O(3) quantum rotors on the plaquette square lattice

Each site of the infinite plaquette square lattice (disjoint 2×2 plaquettes, joined by link bonds) has a unit vector n with 3 components, whose squared angular momentum L² has levels l(l + 1). A site has 2 plaquette bonds and 2 link bonds.
H = ½ Σ L_i² − Σ_plaquette n_i·n_j − ¼ Σ_link n_i·n_j.
Bound the ground-state energy per site, e.

Bounds are rounded outwards (lower ones down, upper ones up). Gaps come from the printed bounds.

Write the coupling as −(5/4)n·γn, where the matrix γ has 0.4 on plaquette bonds and 0.1 on link bonds. Then −1 ≤ γ ≤ 1, and dropping L² gives e ≥ −5/4. Next give each bond the share |γ_ij| of its ends' kinetic energy. Its ground state is rotation invariant, and there it is |γ_ij| times the pendulum L² − (5/2) cos θ, with cos θ = n_i·n_j, which is tridiagonal on the zonal harmonics C_l, since cos θ C_l = ((l + 1)C_(l+1) + l C_(l−1))/(2l + 1). Its off-diagonal entries are negative, so putting any positive numbers in place of the C_l bounds it by the least ratio of a row's value to its C_l. Successive ratios C_l/C_(l−1) = 0.325, 0.15, 0.0941, 1, 1, … give at least −0.8148. The shares add up to ½ per site, so e ≥ −0.408.

Completing a square gives L_i² ≥ div F_i − F_i² for any tangent field F_i. For a matrix B = b(γ), let F_i be the part of (Bn)_i tangent to the sphere, and s = n_i·(Bn)_i. Then L_i² ≥ 2(B_ii − s) + s² − (Bn)_i², and s² − 2s ≥ −1. What is left of H is a quadratic form in unit vectors, which its extreme eigenvalue bounds, so
e ≥ tr b − 1/2 − ½ max(b² + (5/2)γ),
with the trace taken per site and the maximum over −1 ≤ γ ≤ 1. Closed walks, with steps u = 0.4 and v = 0.1, give tr γ² = 2u² + 2v² = 0.34, tr γ⁴ = 8u⁴ + 20u²v² + 8v⁴ = 0.2376 and tr γ⁶ = 32u⁶ + 168u⁴v² + 168u²v⁴ + 32v⁶ = 0.1768, while tr γ = tr γ³ = tr γ⁵ = 0.
b = 1.481 − 0.844γ has tr b = 1.481 and b² + (5/2)γ = 2.193361 + 0.000072γ + 0.712336γ² ≤ 2.9058, so e ≥ −0.472.
b = 1.616 − 0.879γ − 0.314γ² has tr b = 1.50924 and b² + (5/2)γ = 2.611456 − 0.340928γ − 0.242207γ² + 0.552012γ³ + 0.098596γ⁴ ≤ 2.679, so e ≥ −0.331.
b = 1.615 − 0.774γ − 0.32γ² − 0.191γ³ has tr b = 1.5062 and b² + (5/2)γ = 2.608225 − 0.00002γ − 0.434524γ² − 0.12157γ³ + 0.398068γ⁴ + 0.12224γ⁵ + 0.036481γ⁶ ≤ 2.6089, so e ≥ −0.299.
The spherical model's b = √(2.5 − (5/2)γ) has tr b ≥ 1.4846 by Gauss quadrature, so e ≥ −0.266, which is the spin-wave energy less 1/2, but for rounding and the error of that quadrature.

From above, independent rotors with |ψ|² = exp(κ cos θ) have ⟨cos θ⟩ = m(κ) = coth κ − 1/κ and energy ¼κm − (5/4)m². At κ = 2.1, m = 0.5543 and e ≤ −0.093. Let h = (5/2)γn. The Jastrow state |ψ|² = exp(½β Σ n·h) has, by parts, the energy (¼β − ½)⟨n·h⟩. Take β = 0.79. Given the neighbours, n·h has the mean |h|m(β|h|). As m(x)/x falls, |h| ≤ 5/2, and ⟨h²⟩ ≥ 17/8 by Griffiths' inequality, ⟨n·h⟩ ≥ 0.85m(1.975) ≥ 0.4529, and e ≤ −0.137. Let |ψ|² be the distribution of the directions of Gaussian vectors, each component with covariance R = (5/2 + 0.16 − (5/2)γ)^(−1/2). Their correlation ρ ≥ 0.2897 and 0.09906 across bonds gives ⟨n_i·n_j⟩ = (8/(3π))ρ ₂F₁(½, ½; 5/2; ρ²) ≥ 0.2480 and 0.08416. The kinetic energy is ⅛ of the Fisher information under rotations, which forgetting the lengths can't raise. So it is at most ¾(R_ii (R⁻¹)_ii − 1) ≤ 0.1370, and e ≤ 0.1370 − 0.2480 − 1/4 × 0.08416 ≤ −0.132.

The table collects the lower bounds, by the degree of b. Gaps to −0.137 are relative to the best trial state's |e|, 0.137.
method | e ≥ | gap | seconds
single bonds | −0.408 | 198% | –
degree 1 | −0.472 | 245% | 0.004
degree 2 | −0.331 | 142% | 0.007
degree 3 | −0.299 | 118% | 0.009
degree 5 | −0.282 | 106% | 0.01
degree 8 | −0.270 | 97% | 0.05
square root | −0.266 | 94% | 0.1
So −0.266 ≤ e ≤ −0.137. Second-order perturbation theory gives −(1 + 1/16)/6 ≈ −0.177, which isn't excluded. Spin waves give −5/4 + 1.485 ≈ 0.24, above a trial state.

With the coupling scaled, and the better lower bound's gap relative to the size of the upper bound:
factor | e ≥ (bonds) | e ≥ (square root) | e ≤ | state | gap
1/8 | −0.00810 | −0.00417 | −0.00274 | Jastrow | 52%
1/4 | −0.0319 | −0.0168 | −0.0107 | Jastrow | 57%
1/2 | −0.1201 | −0.0678 | −0.0405 | Jastrow | 67%
2 | −1.184 | −0.901 | −0.660 | product | 37%
4 | −3.03 | −2.54 | −2.22 | product | 14%
16 | −15.80 | −14.57 | −14.05 | product | 3.7%